Two-electron density-matrix bounds for FSiN, (12e, 10o)

The model geometry is linear, with these bond lengths in Å: Si–N 1.56; Si–F 1.60. H is the Coulomb Hamiltonian of 12 electrons in the 10 natural orbitals of a ¹A₁ CASSCF/cc-pVTZ solution, with 9 inner orbitals (7 a₁, 1 b₁, 1 b₂) kept full. This finite model is defined by its integrals in double precision, and its lower bounds say nothing about the continuum.

Orbitals (C2v labels; main atomic weights; outer means beyond the valence shells):
1 (b₁), 2 (b₂): F 2pπ
3 (a₁): σ(Si–F); F 2p 75%, Si 3s 10%
4 (b₁), 5 (b₂): π(Si–N); N 2p 66%, Si 3p 31%
6 (a₁): σ(Si–N); N 2p 55%, Si 3s 31%
7 (a₁): σ*(Si–N); Si 3s 47%, N 2p 38%
8 (b₁), 9 (b₂): π*(Si–N); Si 3p 60%, N 2p 33%
10 (a₁): partly outer σ

The determinant Φ with occupations |2222220000⟩ lies at −442.7663 hartree. E is H's lowest singlet eigenvalue, in millihartree (mEh) from there, and −E will be called the correlation energy. How closely does each positivity condition bound E, and what does it forbid?

Energy bounds are rounded outwards (lower ones down, upper ones up). The gaps and percentages that follow come from the printed numbers, and are rounded down where marked ≥.

⟨H⟩ is linear in the one- and two-electron density matrices (the moments), so its minimum under conditions that every state obeys is a lower bound, here certified in interval arithmetic. The minimizing moments are called the optimum. With annihilators a, occupations n = a†a and their total N, ⟨B†B⟩ ≥ 0 for any linear combination B of monomials aa (D), a†a† (Q) or a†a (G). For aaa (T1) or a†aa (T2), the three-electron terms cancel in ⟨B†B + BB†⟩ ≥ 0. The moments are spin-invariant, and obey the sum rules ⟨X(N − 12)⟩ = ⟨XS_z⟩ = 0 for X = 1 or a†a. So the 12 electrons form 21 singlet and 45 triplet pairs, and the 8 holes 10 and 18. The 755 distinct moments fill blocks of these sizes.
operators | A₁ | A₂ | B₁ | B₂
D, Q, spin 0 | 22 | 9 | 12 | 12
D, Q, spin 1 | 12 | 9 | 12 | 12
G, spin 0 | 34 | 18 | 24 | 24
G, spin 1 | 34 | 18 | 24 | 24
T1, spin 1/2 | 92 | 72 | 83 | 83
T1, spin 3/2 | 28 | 36 | 28 | 28
T2, spin 1/2 | 280 | 216 | 252 | 252
T2, spin 3/2 | 120 | 108 | 111 | 111

H couples Φ by V = 209 mEh to a function with occupations |2221211100⟩ that lies Δ = 901 above it, so those two alone reach about Δ/2 − √(V² + Δ²/4) = −46. Full CI (3,588 ¹A₁ functions) gives a state Ψ with the leading weights |2222220000⟩ 0.865, |2221211100⟩ 0.022, |2222111010⟩ 0.022, |2222202000⟩ 0.017, |2221120110⟩ 0.017, |2220220200⟩ 0.015 and occupations 1.998, 1.998, 1.984, 1.915, 1.915, 1.900, 0.104, 0.087, 0.087, 0.013. Ψ proves E ≤ −176.216 and is numerically exact, so a lower bound's gap to that is its own slack. Among cheaper upper bounds, CISD (97 functions) gives −155, CISDT (473 functions) gives −157.5 and CISDTQ (1,435 functions) gives −174.88.

In the ladder, Pauli caps each spin orbital at one electron. An eigenvalue is the least value of a condition's mean square over B with coefficients of norm 1, and the last column has those below −10⁻⁵ of the next two conditions, at each optimum.
conditions | E ≥ | gap | gap over −E | seconds | eigenvalues
D | −18806 | 18629.784 | 10572% | 0.3 | Q −5.0, G −30
D+Pauli | −15949 | 15772.784 | 8951% | 0.2 | Q −1.0, G −10
DQ | −1788 | 1611.784 | 915% | 0.3 | G −2.5, T1 −0.50
DG | −203.5 | 27.284 | 15% | 0.4 | Q −0.081, T1 −0.076
DQG | −192.25 | 16.034 | 9.1% | 0.4 | T1 −0.017, T2 −0.021
DQG+T1 | −185.78 | 9.564 | 5.4% | 1.1 | T2 −0.0068
DQG+T2 | −178.102 | 1.886 | 1.1% | 8.9 | –
DQG+T1+T2 | −178.102 | 1.886 | 1.1% | 11 | –

D alone lets orbital 3 [σ(Si–F)] hold 4.58 electrons, and Pauli closes 15% of the D gap.

The D+Pauli optimum violates Q, for example on orbitals 1, 2 [F 2pπ]. For B = a†₁↑a†₂↓, B†B = (1−n₁↑)(1−n₂↓) = 1 − n₁↑ − n₂↓ + n₁↑n₂↓ has the rounded mean 0.000 in Ψ, but −0.967 in that optimum. In all, Q closes 90% of the D+Pauli gap. Imposing this inequality alone gives E ≥ −14151, or 13% of the gain from Q. All of Q on these 2 orbitals gives E ≥ −12227, or 26% of that gain.

The DQ optimum violates G, for example on orbitals 2 [F 2pπ], 6 [σ(Si–N)] and 7 [σ*(Si–N)]. Take B₁ = a†₂↑a₇↓ and B₂ = a†₂↑a₆↓.
rounded mean of | Ψ | DQ
B₁†B₁ = (1−n₂↑)n₇↓ = n₇↓ − n₂↑n₇↓ | 0.000 | 0.006
B₂†B₂ = (1−n₂↑)n₆↓ = n₆↓ − n₂↑n₆↓ | 0.001 | −0.056
B₁†B₂ = (1 − n₂↑)a†₇↓a₆↓ | 0.000 | −0.316
The last column's −0.056 for B₂ is already impossible, and the cross term makes it worse. For B = B₁ + B₂, ⟨B†B⟩ = 0.006 − 0.056 − 2×0.316 = −0.682, against 0.001 in Ψ. In all, G closes 99.0% of the DQ gap. Imposing this 2×2 block alone gains next to nothing. All of G on these 3 orbitals gives E ≥ −1771, or 1.1% of the gain from G.

The DG optimum violates Q, for example on orbitals 4, 5 [π(Si–N)]. Take B₁ = a†₄↑a†₄↓ and B₂ = a†₅↑a†₅↓.
rounded mean of | Ψ | DG
B₁†B₁ = (1−n₄↑)(1−n₄↓) = 1 − n₄↑ − n₄↓ + n₄↑n₄↓ | 0.021 | 0.010
B₂†B₂ = (1−n₅↑)(1−n₅↓) = 1 − n₅↑ − n₅↓ + n₅↑n₅↓ | 0.021 | 0.010
B₁†B₂ = a₄↓a₄↑a†₅↑a†₅↓ = a†₅↑a†₅↓a₄↓a₄↑ | 0.005 | −0.028
In the last column the cross term's size exceeds the Cauchy–Schwarz limit √(0.010×0.010) = 0.010. For B = B₁ + B₂, ⟨B†B⟩ = 0.010 + 0.010 − 2×0.028 = −0.036, against 0.052 in Ψ. In all, Q closes 41% of the DG gap. Imposing this 2×2 block alone gains next to nothing. All of Q on these 2 orbitals gives E ≥ −203.3, or 1.8% of the gain from Q.

The DQG optimum violates T1, for example on orbitals 4 [π(Si–N)], 6 [σ(Si–N)] and 8 [π*(Si–N)]. Take B₁ = a₈↑a₆↓a₆↑ and B₂ = a₈↑a₄↓a₄↑ (braces are anticommutators).
rounded mean of | Ψ | DQG
{B₁†, B₁} = n₆↑n₆↓n₈↑ + (1−n₆↑)(1−n₆↓)(1−n₈↑) = 1 − n₆↑ − n₆↓ − n₈↑ + n₆↑n₆↓ + n₆↑n₈↑ + n₆↓n₈↑ | 0.046 | 0.044
{B₂†, B₂} = n₄↑n₄↓n₈↑ + (1−n₄↑)(1−n₄↓)(1−n₈↑) | 0.005 | −0.002
{B₁†, B₂} = [n₈↑ + (1−n₈↑)]a†₆↑a†₆↓a₄↓a₄↑ = a†₆↑a†₆↓a₄↓a₄↑ | 0.011 | 0.018
The last column's −0.002 for B₂ is already impossible, and the cross term makes it worse. For B = B₁ − 2B₂, ⟨B†B + BB†⟩ = 0.044 − 4×0.002 − 4×0.018 = −0.036, against 0.022 in Ψ. In all, T1 closes 40% of the DQG gap. Imposing this 2×2 block alone gives E ≥ −192.07, or 2.8% of the gain from T1. All of T1 on these 3 orbitals gives E ≥ −192.06, or 2.9% of that gain.

The DQG optimum violates T2, for example on orbitals 4 [π(Si–N)], 6 [σ(Si–N)], 7 [σ*(Si–N)] and 8 [π*(Si–N)]. Take B₁ = a†₈↓a₈↑a₆↑ and B₂ = a†₇↓a₈↑a₄↑.
rounded mean of | Ψ | DQG
{B₁†, B₁} = n₆↑n₈↑(1−n₈↓) + (1−n₆↑)(1−n₈↑)n₈↓ = n₈↓ + n₆↑n₈↑ − n₆↑n₈↓ − n₈↑n₈↓ | 0.026 | 0.023
{B₂†, B₂} = n₄↑(1−n₇↓)n₈↑ + (1−n₄↑)n₇↓(1−n₈↑) | 0.006 | 0.000
{B₁†, B₂} = −[n₈↑ + (1−n₈↑)]a†₆↑a†₇↓a₈↓a₄↑ = −a†₆↑a†₇↓a₈↓a₄↑ | 0.007 | 0.012
In the last column B₂ has a mean square of about zero, which by Cauchy–Schwarz leaves no room for such a cross term. For B = B₁ − 2B₂, ⟨B†B + BB†⟩ = 0.023 + 4×0.000 − 4×0.012 = −0.025, against 0.022 in Ψ. In all, T2 closes 88% of the DQG gap. Imposing this 2×2 block alone gives E ≥ −192.20, or 0.4% of the gain from T2. All of T2 on these 4 orbitals gives E ≥ −191.75, or 3.5% of that gain.

The DQG+T1 optimum violates T2, for example on orbitals 4, 5 [π(Si–N)], 6 [σ(Si–N)] and 8 [π*(Si–N)]. Take B₁ = a†₅↓a₅↑a₄↑, B₂ = a†₆↓a₆↑a₄↑ and B₃ = a†₈↓a₈↑a₄↑.
rounded mean of | Ψ | DQG+T1
{B₁†, B₁} = n₄↑n₅↑(1−n₅↓) + (1−n₄↑)(1−n₅↑)n₅↓ = n₅↓ + n₄↑n₅↑ − n₄↑n₅↓ − n₅↑n₅↓ | 0.0162 | 0.0165
{B₂†, B₂} = n₄↑n₆↑(1−n₆↓) + (1−n₄↑)(1−n₆↑)n₆↓ | 0.0159 | 0.0153
{B₃†, B₃} = n₄↑n₈↑(1−n₈↓) + (1−n₄↑)(1−n₈↑)n₈↓ | 0.0090 | 0.0099
{B₁†, B₂} = [n₄↑ + (1−n₄↑)]a†₅↑a†₆↓a₆↑a₅↓ = a†₅↑a†₆↓a₆↑a₅↓ | −0.0093 | −0.0118
{B₁†, B₃} = [n₄↑ + (1−n₄↑)]a†₅↑a†₈↓a₈↑a₅↓ = a†₅↑a†₈↓a₈↑a₅↓ | 0.0030 | 0.0045
{B₂†, B₃} = [n₄↑ + (1−n₄↑)]a†₆↑a†₈↓a₈↑a₆↓ = a†₆↑a†₈↓a₈↑a₆↓ | 0.0037 | 0.0058
For B = B₁ + B₂ − B₃, the last column gives ⟨B†B + BB†⟩ = 0.0165 + 0.0153 + 0.0099 − 2×0.0118 − 2×0.0045 − 2×0.0058 = −0.0025, against 0.0091 in Ψ. In all, T2 closes 80% of the DQG+T1 gap. Imposing this 3×3 block alone gives E ≥ −185.74, or 0.5% of the gain from T2. All of T2 on these 4 orbitals gives E ≥ −185.73, or 0.7% of that gain.

The optima's moments, here and above, are uncertified. In this selection, n with no arrow counts both spins, and S is an orbital's spin.
rounded mean of | Ψ | DQG+T1+T2 | DQG+T1 | DQG | DQ
n₁, n₂ | 1.998 | 1.997 | 1.996 | 1.996 | 1.400
n₃ | 1.984 | 1.984 | 1.983 | 1.980 | 1.380
n₄, n₅ | 1.915 | 1.911 | 1.903 | 1.899 | 1.282
n₆ | 1.900 | 1.897 | 1.892 | 1.887 | 1.129
n₇ | 0.104 | 0.107 | 0.120 | 0.131 | 1.113
n₈, n₉ | 0.087 | 0.091 | 0.096 | 0.099 | 1.197
n₁₀ | 0.013 | 0.013 | 0.014 | 0.015 | 0.620
a†₇↑a†₇↓a₆↓a₆↑ | −0.135 | −0.137 | −0.142 | −0.137 | 0.144
a†₈↑a†₈↓a₄↓a₄↑ | −0.129 | −0.131 | −0.138 | −0.139 | 0.024
a†₁₀↑a†₁₀↓a₃↓a₃↑ | −0.056 | −0.056 | −0.060 | −0.069 | −0.044
S₄·S₈ | −0.020 | −0.020 | −0.022 | −0.021 | −0.153
S₆·S₇ | −0.020 | −0.019 | −0.022 | −0.019 | −0.143

So −178.102 ≤ E ≤ −176.216. CISD provably holds at least 155/192.25 ≥ 80.6% of the correlation energy by DQG, and 155/178.102 ≥ 87.0% by DQG+T1+T2.